Ground-state bootstrap of a Kerr oscillator with three-photon driving

A bosonic mode a has, with no cut-off on the number of quanta,
  H = a†²a² − 3a†a + 0.5(a†³ + a³).
Bound its lowest eigenvalue E₀ on both sides.

Bounds, including derived ones, are rounded outwards (lower ones down, upper ones up). Widths, growth factors and percentages come from the printed numbers, and keep two significant digits.

H conserves a†a modulo 3. Means are taken in a ground state, averaged over all phase rotations that fix H and complex conjugation, so they are real. The equation of motion is
  [a, H] = 2a†a² + 1.5a†² − 3a
For y(m, n) = ⟨a†ᵐaⁿ⟩, stationarity is the recursion
  2(m − n) y(m + 1, n + 1) − 1.5n y(m + 2, n − 1) + 1.5m y(m − 1, n + 2) + (m − n)(m + n − 4) y(m, n) − 1.5n(n − 1) y(m + 1, n − 2) + 1.5m(m − 1) y(m − 2, n + 1) − 0.5n(n − 2)(n − 1) y(m, n − 3) + 0.5m(m − 2)(m − 1) y(m − 3, n) = 0
Some of its first cases, as ⟨[O, H]⟩ = 0, are
  O = a³: 6⟨a†a⁴⟩ + 4.5⟨a†²a²⟩ − 3⟨a³⟩ + 9⟨a†a⟩ + 3 = 0
  O = a†a⁴: 6⟨a†²a⁵⟩ − 1.5⟨a⁶⟩ + 6⟨a†³a³⟩ + 3⟨a†a⁴⟩ + 18⟨a†²a²⟩ + 12⟨a†a⟩ = 0
No operator lowers the ground energy, so ⟨O†[H, O]⟩ ≥ 0:
  O = a: −2⟨a†²a²⟩ − 1.5⟨a³⟩ + 3⟨a†a⟩ ≥ 0
  O = a†: 2⟨a†²a²⟩ + 1.5⟨a³⟩ + ⟨a†a⟩ − 3 ≥ 0
  O = a†a: −4.5⟨a³⟩ ≥ 0
  O = a²: −4⟨a†³a³⟩ − 3⟨a†a⁴⟩ + 4⟨a†²a²⟩ − 3⟨a³⟩ ≥ 0
  O = a†²: 4⟨a†³a³⟩ + 3⟨a†a⁴⟩ + 20⟨a†²a²⟩ + 9⟨a³⟩ + 8⟨a†a⟩ − 8 ≥ 0

A product of two consecutive integers is nonnegative, so it may be subtracted:
  H − 0.005(a†a − 1)(a†a − 2) − 0.03(a†a − 2)(a†a − 3) − 0.6(a†a − 3)(a†a − 4) = 0.365a†²a² + 0.5(a†³ + a³) + 0.73a†a − 7.39
This equals −8.12 + v†Gv, where the positive pivots of G's Gaussian elimination show that it is a sum of squares:
  v = (a², a†), G = [0.365, 0.5; 0.5, 0.73], pivots ≈ 0.37, 0.045
So E₀ ≥ −8.12. With squares only, the optimum has ⟨(a†a − 3)(a†a − 4)⟩ = −0.24, which no whole number of quanta allows. Imposing (a†a − 1)(a†a − 2) ≥ 0, (a†a − 2)(a†a − 3) ≥ 0 and (a†a − 3)(a†a − 4) ≥ 0, chosen near the mean number of quanta that diagonalization gives, closes 5.8% of its distance from the best upper bound found below.

By themselves, squares O†O with O above degree 2 add nothing, since their leading terms can't cancel. They count in the rows that impose both ⟨O†O⟩ ≥ 0 and ⟨O†[H, O]⟩ ≥ 0, which do not use the products. The table has the least and greatest ⟨H⟩ that the constraints allow, for all O up to a degree, from exactly checked semidefinite duals. The width between them is relative to 0.544, the best upper bound's gain over the best coherent state, whose energy is about −5.248.

constraints | free moments | lower | upper | width | seconds
squares only | 3 | −8.033 | none | — | 0.02
squares and such products | 3 | −7.902 | none | — | 0.03
both, degree 2 | 4 | −8.033 | −1.544 | 12 | 0.05
both, degree 3 | 6 | −6.274 | −2.621 | 6.7 | 0.07
both, degree 4 | 8 | −5.843 | −4.872 | 1.8 | 0.08
both, degree 5 | 9 | −5.79252 | −5.596 | 0.36 | 0.1
both, degree 6 | 11 | −5.792409437 | −5.792409435 | 3.7×10⁻⁹ | 0.2

A trial state with 70 oscillator states gives E₀ ≤ −5.792409436. With constraints left out at degree 5, each bound's distance from the opposite end of the best interval, [−5.792409437, −5.792409436], grows by the factor in brackets:

restriction | lower | upper
O above degree 2 only annihilates | −6.971 (×11000) | −2.306 (×18)
O above degree 2 has at most one creation operator | −5.906 (×1000) | −4.581 (×6.2)
⟨O†[H, O]⟩ ≥ 0 only to degree 4, stationarity kept | −5.79256 (×1.4) | −5.332 (×2.3)
⟨O†O⟩ only to degree 4 | −5.7944 (×18) | −5.565 (×1.2)

With ⟨H⟩ at most the trial state's energy, the constraints bound other means, beside uncertified values.

mean of | certified at degree 5 | an optimum with squares only
a†a | [2.60009, 2.60053] | 3.41
a†²a² | [5.8474, 5.8491] | 8.20

The best coherent state, rounded to a = 0.8 + 1.4i, gives E₀ ≤ −5.232. On the Fock states |2⟩, |5⟩, |8⟩, |11⟩,
  H = [−4, √15, 0, 0; √15, 5, 2√21, 0; 0, 2√21, 32, 1.5√110; 0, 0, 1.5√110, 77],
and the vector (1, −0.46, 0.12, −0.02) gives E₀ ≤ −5.7900. The ratio ⟨a†²a²⟩/⟨a†a⟩² is in [0.8646, 0.8652], so the number distribution is narrower than Poisson's.